A sum of squares for three coupled anharmonic coordinates

A particle in three dimensions has H = −∇² + V with V = 9x²y² + 4y⁴ + 2z⁴ + 2y²z + x²/4 + xz/2 + y²/4 − z²/4 (ħ²/2m = 1). E₀ is its lowest energy. Enclose E₀ between a sum of squares and a Gaussian.

Bounds are rounded outwards (lower ones down, upper ones up). Gaps and percentages come from the rounded numbers as printed.

For any real vector field W, H = ΣAᵢ†Aᵢ + U with Aᵢ = ∂ᵢ + Wᵢ and U = V + div W − |W|². So E₀ ≥ min U.

W = (x/3, y/3, z/3) has div W = 1 and |W|² = x²/9 + y²/9 + z²/9, so
  U = 9x²y² + 4y⁴ + 2z⁴ + 2y²z + 5x²/36 + xz/2 + 5y²/36 − 13z²/36 + 1
    = 4(y² + x/8 + z/4 − 13/288)² + 2(z² − 31/144)² + 9(xy − y/18)² + (11/144)(x + 18z/11 + 13/44)² + 17y²/36 + (1/22)(z + 13/72)² + 4619/5184
and E₀ ≥ 4619/5184 > 0.89.

W = (x/3, 4y/3, z) has div W = 8/3 and |W|² = x²/9 + 16y²/9 + z², so
  U = 9x²y² + 4y⁴ + 2z⁴ + 2y²z + 5x²/36 + xz/2 − 55y²/36 − 5z²/4 + 8/3
    = 4(y² + x/8 + z/4 − 73/288)² + 2(z² − 7/16)² + 9(xy − y/18)² + (11/144)(x + 18z/11 + 73/44)² + 17y²/36 + (1/22)(z + 73/72)² + 9175/5184
and E₀ ≥ 9175/5184 > 1.76.

W = (3x/8 + z/8 − 1/80, 3y/2, x/8 + 9z/8 + 3/16) has div W = 3 and |W|² = 5x²/32 + 3xz/8 + 9y²/4 + 41z²/32 + 3x/80 + 67z/160 + 113/3200, so
  U = 9x²y² + 4y⁴ + 2z⁴ + 2y²z + 3x²/32 + xz/8 − 2y² − 49z²/32 − 3x/80 − 67z/160 + 9487/3200
    = 4(y² − z²/40 + x/40 + 9z/40 − 11/40)² + (799/400)(z² + x/799 + 9z/799 − 1589/3196)² + 9(xy − y/90)² + (1/5)(yz + y/2)² + (2333/25568)(x + 1022z/2333 + 511/4666)² + 67y²/450 + (16773/93320)(z + 1/4)² + 13799/6400
and E₀ ≥ 13799/6400 > 2.15.

Upper bound. Let ψ² be Gaussian with covariance C = [[α, 0, κ], [0, β, 0], [κ, 0, δ]] and mean (x₀, 0, z₀), so that its kinetic energy is tr C⁻¹/4. Here ⟨V⟩ = 9x₀²β + 9αβ + 12β² + 2z₀⁴ + 12z₀²δ + 6δ² + 2z₀β + x₀²/4 + α/4 + x₀z₀/2 + κ/2 + β/4 − z₀²/4 − δ/4. With α = 1/3, β = 1/6, δ = 1/3, κ = 0, x₀ = 0 and z₀ = 0, E₀ ≤ (3/4 + 3/2 + 3/4) + (1/2 + 1/3 + 2/3 + 1/12 + 1/24 − 1/12) = 109/24 < 4.55.

So 2.15 ≤ E₀ ≤ 4.55, a gap of 55% of the zero-point energy (4.39). Numerically (uncertified) E₀ ≈ 4.355. On the same scale the lower bounds 0.89, 1.76 and 2.15 miss it by 79%, 59% and 50%, and the upper by 4.4%.